Six neutrons in the 0j15/2 shell with a quadrupole force: bounds on the lowest I = 0 level

Six neutrons occupy one j = 15/2 orbit, a finite basis of 16 states. In MeV,
H = −n₀ − 0.86 n₂ − 0.56 n₄ − 0.17 n₆ + 0.22 n₈ + 0.48 n₁₀ + 0.43 n₁₂ − 0.14 n₁₄,
where n_J counts the pairs of angular momentum J = 0, 2, …, 14. The pair energies are those of a pure quadrupole–quadrupole attraction, rounded. Bound E, the lowest of the six levels with total spin I = 0.

After allowing for any numerical error, bounds are rounded outwards (lower ones down, upper ones up), and the certificate's collected terms down. Gaps and percentages come from the printed numbers.

⟨H⟩ depends only on the mean n_J ≥ 0, so minimizing it under any conditions that every state obeys bounds E from below. There are 6·5/2 = 15 pairs, so E ≥ 15·(−1) = −15. Written as a sum over pairs, I² fixes X = 6 n₂ + 20 n₄ + 42 n₆ + 72 n₈ + 110 n₁₀ + 156 n₁₂ + 210 n₁₄ at I(I + 1) + 6·4·j(j + 1) = 1530. These sum rules give −8.74, at n₀ = 54/7 and n₁₄ = 51/7.

The square of the rank-k multipole operator (k = 2, …, 15) can't be negative. Recoupled into pairs, it is G_k = 6 + 2 Σ R_k(J) n_J ≥ 0, with R_k(J) = −16{15/2 15/2 J; 15/2 15/2 k} (a 6j symbol). With v particles unpaired (the seniority), the quasi-spin Casimir gives n₀ = (6 − v)(12 − v)/32. The levels divide into 1 with v = 0, 2 with v = 4 and 3 with v = 6, so n₀ ≤ 9/4.

Of these 15 inequalities the minimum violates eight. Each step imposes the violated one that raises the bound most. Only the closest runners-up are named, and bounds come from the unrounded minima.
1. G₃ = 6 − (881790 n₀ + 642694 n₂ + 194470 n₄ − 236642 n₆ − 400722 n₈ − 164970 n₁₀ + 294294 n₁₂ + 248430 n₁₄)/440895 is −13.5 there. Imposing G₃ ≥ 0 gives E ≥ −5.20, at n₄ ≈ 7.27, n₆ ≈ 1.42 and n₁₄ ≈ 6.31. In its place, G₁₅ (which was −9.4) would give −6.11, G₅ (which was −16) would give −6.76 and G₇ (which was −12) would give −8.06.
2. G₄ = 6 + (529074 n₀ + 297882 n₂ − 57214 n₄ − 233478 n₆ − 82278 n₈ + 179010 n₁₀ + 85722 n₁₂ − 248430 n₁₄)/264537 is −2.75 there. Imposing G₄ ≥ 0 gives E ≥ −4.87, at n₀ ≈ 2.260, n₄ ≈ 1.606, n₆ ≈ 5.001 and n₁₄ ≈ 6.133. In its place, G₆ (which was −4.2) would give −5.06 and G₁₄ (which was −1.7) would give −5.13.
3. G₇ ≈ 6 − 2 n₀ + 0.0706 n₂ + 0.7365 n₄ − 0.6279 n₆ + 0.0953 n₈ + 0.3192 n₁₀ − 0.4519 n₁₂ − 0.3395 n₁₄ is −2.56 there. Imposing G₇ ≥ 0 gives E ≥ −4.86, at n₀ ≈ 0.433, n₂ ≈ 3.13, n₆ ≈ 5.23, n₈ ≈ 0.0800 and n₁₄ ≈ 6.12. In its place, G₁₅ (which was −0.096) would give −4.87.
Now all 15 hold. For a certificate, subtract the conditions with rounded multipliers, collect terms, and give all 15 pairs the lowest coefficient:
H ≥ H − 0.475 G₃ − 0.184 G₄ − 0.0112 G₇ − 0.00333 (X − 1530)
≥ 1.0737 − 0.3956 n₀ − 0.3956 n₂ − 0.3856 n₄ − 0.3954 n₆ − 0.3954 n₈ − 0.1922 n₁₀ + 0.1730 n₁₂ − 0.3951 n₁₄
≥ 1.0737 − 15·0.3956 ≥ −4.87. The unrounded certificate, which isn't printed, proves the stronger −4.86.
Leaving out one group at a time, the linear program falls to −8.09 without the odd-rank G_k and to −5.20 without the even-rank G_k, and can spare seniority.

Trial states in this sector bound E from above. The one of seniority 0, with n_J ≈ 2.25, 0.54, 0.96, 1.39, 1.82, 2.25, 2.68, 3.11, gives E ≤ −1.28. The best I = 0 vector in 338 determinants (20 ms), with n_J ≈ 1.24, 0.40, 2.92, 1.84, 2.00, 0.58, 1.49, 4.53, gives E ≤ −2.80. (A state of greatest G₂ does as well, to two decimals.) The best vector's excess of 2.07 MeV over −4.87 comes from the certificate's terms (multiplier times value in the unrounded state), led by 0.5686·1.49 for n₁₂ (41%), 0.475·1.12 for G₃ (26%), 0.184·2.68 for G₄ (24%) and 0.2034·0.583 for n₁₀ (6%).

For O of the form a†a†a† (T1) or a†a†a (T2), the three-body terms of O†O + OO† ≥ 0 cancel, which leaves 40 matrix conditions on the n_J, of size ≤ 8. Step 3 violates 27, above all T2 at rank 7/2. That one implies −30 n₀ − 27 n₂ + 135 n₄ − 24 n₆ + 83 n₈ + 14 n₁₀ + 2 n₁₂ − 15 n₁₄ ≥ 0, where step 3 has −308, and this cut alone gives −4.84. With all 40, a minimum (uncertified) has n_J ≈ 0.83, 1.05, 2.68, 2.07, 1.75, 0.62, 1.35, 4.66.
conditions | E ≥ | gap | time
sum rules | −8.74 | 156% | <1 ms
linear program | −4.86 | 54% | 3 ms
+ T1 | −3.84 | 27% | 30 ms
+ T2 | −2.98 | 4.7% | 80 ms
Gaps to the upper bound are shares of the 3.80 MeV of binding below 1.00, the mean energy of all states. So −2.98 ≤ E ≤ −2.80 MeV, with the lower bound from the T2 row, whose own certificate isn't printed.

Nearby spins have these numbers of levels, two lower bounds and upper bound.
I | levels | linear program | + T1, T2 | E ≤
0 | 6 | −4.86 | −2.98 | −2.80
1 | 2 | −4.84 | −2.96 | 0.59
2 | 11 | −4.84 | −2.95 | −2.73
3 | 9 | −4.82 | −2.93 | −1.50
4 | 17 | −4.79 | −2.89 | −2.59
5 | 13 | −4.76 | −2.85 | −1.39
6 | 22 | −4.72 | −2.79 | −2.38
7 | 17 | −4.66 | −2.73 | −1.28
The ground state lies at or below −2.80. Run on all 30 possible spins, listed or not, the linear program leaves I ≤ 20 for it, the least bound among the rest being −2.60 at I = 21. Adding T1 and T2 leaves I ≤ 5, the least bound among the rest being −2.79 at I = 6.